Two-mode Dicke model of 10 + 10 qubits with a diamagnetic term

Qubits with Pauli matrices X, Y, Z form groups of N = 10 and 10, and Σₛ sums over group s. They couple to two untruncated modes through q = a + a†, q′ = b + b† and yₛ = ΣₛXᵢ/√Nₛ. In units of a's quantum,
H = a†a + 2.25b†b + 0.75Σ₁Zᵢ + 2Σ₂Zᵢ + 0.1q² + 0.6qy₁ + 0.6qy₂ + 0.25q′y₂.
Enclose the ground energy E over all spin sectors, and ⟨q²⟩.

Bounds and percentage ranges are rounded outwards (lower ends down, upper ends up), and product states' energies are rounded up. Gaps and percentage errors come from the printed numbers.

With |A|² = A†A, a†a = |a − a†|²/4 + q²/4 − 1/2, so the commuting coordinates x = (q, q′, y₁, y₂) have the potential xᵀKx/4, with K = [1.4, 0, 1.2, 1.2; 0, 2.25, 0, 0.5; 1.2, 0, 0, 0; 1.2, 0.5, 0, 0]. The qubits' splittings are Δ = 1.5, 4. If each group were an oscillator (Holstein–Primakoff), the squared frequencies would be the eigenvalues of diag(1, 2.25, 1.5, 4)(K + diag(0, 0, 1.5, 4)), so z⁴ − 24.7125z³ + 150.858125z² − 266.169375z + 12.3525 = 0 and z ≈ 0.0477, 3.19, 4.89, 16.6. The unrounded roots estimate E as (Σ√z − 8.75)/2 − 27.5 ≈ −27.73049. A product state with ⟨X⟩ = 0, 0, and each mode in its best Gaussian state, gives E ≤ −27.408. Ritz's method on 18513 permutation-symmetric states about it gives E ≤ −27.694, a gain of C ≈ 0.286.

From below, subtract |A|²/4 for one operator A on each mode and each qubit, as if the ground state were a Gaussian in x.
For a: A = (a − a†) + 0.836q − 0.028q′ + 0.578y₁ + 0.257y₂. Its commutator leaves (0.836 − 1)/2 = −0.082.
For b: A = 1.5(b − b†) − 0.043q + 1.49q′ + 0.011y₁ + 0.123y₂. Its commutator leaves (2.235 − 2.25)/2 = −0.0075.
For a qubit of group 1: A = −icY + 1.267(X − y₁/√10) + (0.662q + 0.008q′ + 1.125y₁ − 0.032y₂)/√10. Its own X has the weight 1.267 + (1.125 − 1.267)/10 = 1.2528, so c = 1.5/1.2528 ≈ 1.1973 makes the commutator supply 0.75Z. In the sum over the group, Σ(X − y/√N)² = N − y² and its cross terms cancel, so the group costs 10(c² + 1.267²)/4 ≤ 7.598.
For a qubit of group 2: A = −icY + 2.012(X − y₂/√10) + (0.508q + 0.162q′ − 0.056y₁ + 1.99y₂)/√10. Its own X has the weight 2.012 + (1.99 − 2.012)/10 = 2.0098, so c = 4/2.0098 ≈ 1.99025, and the cost is 10(c² + 2.012²)/4 ≤ 20.024.
Let W's rows be the linear forms in x that end each A. What is left of K is
K + diag(0, 0, 1.267², 2.012²) − WᵀW = [0.002947, −0.000114, 0.000963, 0.000701; −0.000114, 0.002808, −0.000134, 0.001802; 0.000963, −0.000134, 0.002323, −0.002459; 0.000701, 0.001802, −0.002459, 0.005842].
That is positive semidefinite, with the nonzero pivots 0.0029, 0.0028, 0.0020, 0.0010, so E ≥ −0.082 − 0.0075 − 7.598 − 20.024 = −27.7115.

With more digits, and with parts of W left out:
restriction | lower bound | gap/C | time
no x in the modes' A (adiabatic) | −29.126 | 5.0 | 20 ms
W diagonal | −29.712 | 7.1 | 20 ms
no q or q′ in the qubits' A | −28.152 | 1.6 | 20 ms
no y in the modes' A | −27.848 | 0.54 | 20 ms
no restriction | −27.706 | 0.042 | 20 ms
The oscillator estimate is too low by 8.5% to 13% of C.

Re-optimized squares give H + 0.05q² ≥ −27.611 and H − 0.01q² ≥ −27.732. Subtracting E ≤ −27.694 and dividing shows 1.66 ≤ ⟨q²⟩ ≤ 3.8 in the ground state, where a's vacuum has 1.

With one thing changed, and C taken afresh in each row:
change | product state's ⟨X⟩ | its energy | oscillator estimate | E | gap/C
mode–qubit couplings × 0.25 | 0, 0 | −27.4083920 | −27.4199757 | [−27.4199712, −27.4199668] | 3.8e-4
× 0.5 | 0, 0 | −27.408392 | −27.457520 | [−27.457397, −27.457332] | 0.0013
× 0.75 | 0, 0 | −27.40839 | −27.53363 | [−27.53255, −27.53190] | 0.0053
× 1.5 | 0.929, 0.703 | −32.626 | unstable | [−32.947, −32.714] | 2.6
× 2 | 0.982, 0.897 | −47.374 | unstable | [−47.615, −47.408] | 6.1
each N × 4 | 0, 0 | −109.9083 | −110.2305 | [−110.2222, −110.2157] | 0.021
each N × 20 | 0, 0 | −549.9083 | −550.2305 | [−550.2286, −550.2260] | 0.0082